Moment hierarchy for the transverse-field Ising ferromagnet on a 1/3-depleted triangular lattice, J = (−0.3, −1, −0.5, −0.3), h = 1.2

Spins 1/2 with Pauli matrices X, Y, Z sit on an infinite triangular lattice with 1/3 of its sites removed. Its 2D cell has four sites (A, B, C1, C2), and C2(−1,−1) is C2 shifted by (−1,−1) cells. Each cell's seven bonds form four symmetry classes:
class 1, J₁ = −0.3: A–C1, A–C2 (making three-site paths)
class 2, J₂ = −1: C1–C2(−1,−1) (making dimers)
class 3, J₃ = −0.5: A–B, A–B(1,0) (making chains)
class 4, J₄ = −0.3: B–C1, B–C2(−1,0) (making three-site paths)
H = Σ J ZᵢZⱼ − h Σ Xᵢ counts each bond once, with h = 1.2. Bound the ground-state energy per site, e.

Bounds and proved ranges are rounded outwards (lower ends down, upper ends up). Gaps and percentages come from the printed numbers.

Let z₁, z₂, z₃, z₄ be the means of ⟨ZZ⟩ over each class and x(A), x(B), x(C) those of ⟨X⟩ over each letter's sites. Then e = −0.15 z₁ − 0.25 z₂ − 0.25 z₃ − 0.15 z₄ − 0.3 x(A) − 0.3 x(B) − 0.6 x(C). A site's X term anticommutes with its half of its bonds, of norm 0.8 at an A site, 0.8 at a B site and 0.8 at a C site. Their squares add, so e ≥ −(1/4)√(1.2² + 0.8²) − (1/4)√(1.2² + 0.8²) − (1/2)√(1.2² + 0.8²) ≥ −1.4423.

Any state bounds e from above. These repeat a unit along the given cell vectors, perhaps with commuting or disjoint gates on top, so that interval arithmetic can evaluate them on the infinite lattice.
optimized unit | repeated by | e ≤
four unentangled spins | (1,0) (0,1) | −1.25 + 10⁻⁶
four spins with 7 commuting gates exp(−iθSᶻSᶻ), one a bond, in local axes | (1,0) (0,1) | −1.2955
one 16-site cluster | (2,0) (0,2) | −1.2914
one 16-site cluster joined by two 4-site gates | (2,0) (0,2) | −1.3031

The matrix ⟨P†Q⟩ over any list of operators is positive semidefinite in every state. A ground state averaged over symmetries keeps its energy, so entries can be equated under translations and 2 point operations, and many vanish or coincide by spin symmetries and time reversal. Optimizing over the remaining entries, or moments, is a semidefinite program, whose dual certificate is verified in interval arithmetic. Lists are centred on A, B and C1, with 1 included, and reach is the sum of an operator's sites' distances from the centre, in bonds. For example, with A, C1, B, C2 as sites 0 to 3, the matrix's real part includes
P \ Q | Z₀ | Z₁ | Z₂ | Z₃ | iY₀
Z₀ | 1 | z₁ | z₃ | z₁ | x(A)
Z₁ | z₁ | 1 | z₄ | ⟨Z₁Z₃⟩ | 0
Z₂ | z₃ | z₄ | 1 | ⟨Z₂Z₃⟩ | 0
Z₃ | z₁ | ⟨Z₁Z₃⟩ | ⟨Z₂Z₃⟩ | 1 | 0
iY₀ | x(A) | 0 | 0 | 0 | 1

rung | operators added (how many at each centre) | moments | e ≥ | relative gap to −1.3031 | seconds
1 | X, Y, Z to reach 1 (15+15+12); H's own bond strings to reach 1 (4+4+3) | 54 | −1.3440 | 3.1% | <0.1
2 | X, Y, Z to reach 2 (33+33+30); H's own bond strings to reach 2 (6+6+4) | 187 | −1.3220 | 1.5% | <0.1
3 | other Pauli strings on bonds to reach 1 (32+32+24) | 387 | −1.3146 | 0.88% | <0.1
4 | products of spins two steps apart to reach 2 (90+90+72) | 1268 | −1.3131 | 0.77% | 1
5 | X, Y, Z to reach 3 (63+63+60); H's own bond strings to reach 3 (12+12+10); other Pauli strings on bonds to reach 2 (48+48+32); three-spin products to reach 2 (162+162+81) | 4369 | −1.3082 | 0.39% | 21
Three-spin products live on connected triples.

Starting from rung 4's −1.3131, each group of operators is either dropped or extended by one shell, and the extensions' gains were used to choose rung 5:
operators | e ≥ if dropped | next reach (how many) | moments | e ≥ if extended
X, Y, Z | −1.3139 | 3 (63+63+60) | 2272 | −1.3088
H's own bond strings | −1.3134 | 3 (12+12+10) | 1432 | −1.3129
other Pauli strings on bonds | −1.3144 | 2 (48+48+32) | 1460 | −1.3127
products of spins two steps apart | −1.3146 | 3 (144+144+108) | 2230 | −1.3124
three-spin products | absent | 2 (162+162+81) | 1530 | −1.3124
Dropping products of spins two steps apart costs most, 0.0015 or 15% of that rung's gap. Of the extensions that were run, that of X, Y, Z gains most, 0.0043 or 43% of that rung's gap.

Rung 5 raises the −1.4423 found by hand to −1.3082, with a separate certificate that isn't printed. So −1.3082 ≤ e ≤ −1.3031, which is 0.0531 to 0.0582 below the unentangled state's −1.25. Quantum Monte Carlo on 1008 sites at temperature 1/10 gives an uncertified −1.3054 ± 0.0004. Minimizing and maximizing a mean under rung 4 and e ≤ −1.3031 bounds it too.
symmetry-averaged mean | rung 5, uncertified | best trial state | proved range
z₁ | 0.242 | 0.183 | 0.101 to 0.453
z₂ | 0.428 | 0.400 | 0.266 to 0.600
z₃ | 0.301 | 0.236 | not run
z₄ | 0.242 | 0.183 | not run
x(A) | 0.886 | 0.922 | not run
x(B) | 0.886 | 0.922 | not run
x(C) | 0.869 | 0.893 | 0.744 to 0.941
ZZ on A–C1(1,0) (2 steps) | 0.149 | not run | −0.018 to 0.418
ZZ on A–A(1,0) (2 steps) | 0.173 | not run | −0.039 to 0.494
ZZ on A–C1(0,1) (3 steps) | 0.135 | not run | −0.082 to 0.432
ZZ on A–B(0,−1) (3 steps) | 0.141 | not run | not run
ZZ on A–A(0,1) (4 steps) | 0.142 | not run | not run

At other values of h, rung 4 and a state with commuting gates, its repeating unit and angles chosen afresh for each row, give these bounds, beside some of the rung's uncertified means:
h | e ≥ | e ≤ | relative gap | x(A) | x(B) | x(C) | ZZ on A–C1(1,0)
0.45 | −0.8651 | −0.8641 | 0.12% | 0.30 | 0.30 | 0.30 | 0.91
0.7 | −0.9634 | −0.9583 | 0.53% | 0.49 | 0.49 | 0.50 | 0.74
0.95 | −1.1140 | −1.0992 | 1.3% | 0.71 | 0.71 | 0.71 | 0.46
1.45 | −1.5381 | −1.5301 | 0.52% | 0.93 | 0.93 | 0.92 | 0.10
1.7 | −1.7732 | −1.7687 | 0.25% | 0.96 | 0.96 | 0.94 | 0.05
2.2 | −2.2552 | −2.2534 | 0.080% | 0.98 | 0.98 | 0.97 | 0.02